Moments of a positive wave function for a quartic-plus-sextic potential on the line

(a) A particle on the line has H = −d²/dx² + V with V = x⁶/4 + x⁴/2 (ħ²/2m = 1). E₀ is its lowest energy. Enclose E₀ by the method of Handy and Bessis, with no trial state.
(b) As in (a), with V = x⁶/4 + 2x⁴.

Bounds are rounded outwards (lower ones down, upper ones up). Gaps and percentages come from the rounded numbers as printed.

(a) The ground state has no node, so work among even states. By symmetry all formulas are written for x > 0.

The lowest eigenfunction ψ is positive, so μₙ = (x²ⁿ e^(−x⁴/8 − x²/4), ψ) are moments of a positive measure; set μ₀ = 1. Moving H onto the test function gives Eμₙ = (H(x²ⁿ e^(−x⁴/8 − x²/4)), ψ), which fixes each next moment.

Eμ₀ = μ₀/2 + 5μ₁/4 gives μ₁ = (4E − 2)/5. Now μ₁ ≥ 0, that is E ≥ 0.5.

Eμ₁ = −2μ₀ + 5μ₁/2 + 13μ₂/4 gives μ₂ = (16E² − 48E + 60)/65. By Cauchy–Schwarz, μ₀μ₂ − μ₁² ≥ 0, that is −16E² − 4E + 31 ≥ 0. Its real zeros are near −1.52 and 1.2725. It is negative for E ≥ 1.28, so E₀ < 1.28.

Eμ₂ = −12μ₁ + 9μ₂/2 + 21μ₃/4 gives μ₃ = (64E³ − 480E² + 3600E − 2328)/1365. By Cauchy–Schwarz, μ₁μ₃ − μ₂² ≥ 0, that is −64E⁴ + 176E³ + 3468E² − 2928E − 471 ≥ 0. Its real zeros are near −6.56, −0.138, 0.95608 and 8.49. It is negative on [0.5, 0.956], so E₀ > 0.956.

Eμ₃ = −30μ₂ + 13μ₃/2 + 29μ₄/4 gives μ₄ = (256E⁴ − 3584E³ + 67200E² − 223872E + 211728)/39585. By Cauchy–Schwarz, μ₂μ₄ − μ₃² ≥ 0, that is −256E⁶ + 2496E⁵ + 50544E⁴ − 301632E³ − 462312E² − 73548E + 856323 ≥ 0. Its real zeros are near −12.6, 1.04132, 6.63 and 16.9. It is negative on [1.042, 1.28], so E₀ < 1.042.

So 0.956 ≤ E₀ ≤ 1.042, a gap of 8.5% of the zero-point energy. Numerically (uncertified) E₀ ≈ 1.0134. On the same scale the lower bounds 0.500 and 0.956 miss it by 51% and 5.7%, and the upper bounds 1.280 and 1.042 by 26% and 2.8%.

(b) The lowest eigenfunction ψ is positive, so μₙ = (x²ⁿ e^(−x⁴/8 − x²), ψ) are moments of a positive measure; set μ₀ = 1. Moving H onto the test function gives Eμₙ = (H(x²ⁿ e^(−x⁴/8 − x²)), ψ), which fixes each next moment.

Eμ₀ = 2μ₀ − 5μ₁/2 gives μ₁ = (4 − 2E)/5. Now μ₁ ≥ 0, that is E ≤ 2.

Eμ₁ = −2μ₀ + 10μ₁ − μ₂/2 gives μ₂ = (4E² − 48E + 60)/5. By Cauchy–Schwarz, μ₀μ₂ − μ₁² ≥ 0, that is 4E² − 56E + 71 ≥ 0. Its real zeros are near 1.40983 and 12.6. It is negative on [1.41, 2], so E₀ < 1.41.

Eμ₂ = −12μ₁ + 18μ₂ + 3μ₃/2 gives μ₃ = (8E³ − 240E² + 1800E − 2064)/15. By Cauchy–Schwarz, μ₁μ₃ − μ₂² ≥ 0, that is −4E⁴ + 104E³ − 807E² + 1788E − 1191 ≥ 0. Its real zeros are near 1.395009, 1.65, 10.0 and 12.9. It is negative for E ≤ 1.395, so E₀ > 1.395.

Eμ₃ = −30μ₂ + 26μ₃ + 7μ₄/2 gives μ₄ = (16E⁴ − 896E³ + 16800E² − 106368E + 118128)/105. By Cauchy–Schwarz, μ₂μ₄ − μ₃² ≥ 0, that is −4E⁶ + 216E⁵ − 4239E⁴ + 37848E³ − 154008E² + 247752E − 133713 ≥ 0. Its real zeros are near 1.31990, 1.395733, 6.46, 10.0, 12.6 and 22.1. It is negative on [1.3958, 1.41], so E₀ < 1.3958.

So 1.39500 ≤ E₀ ≤ 1.39580, a gap of 0.057% of the zero-point energy. Numerically (uncertified) E₀ ≈ 1.395665. On the same scale the lower bound misses it by 0.048%, and the upper bounds 2.00000, 1.41000 and 1.39580 by 43%, 1.0% and 0.0097%.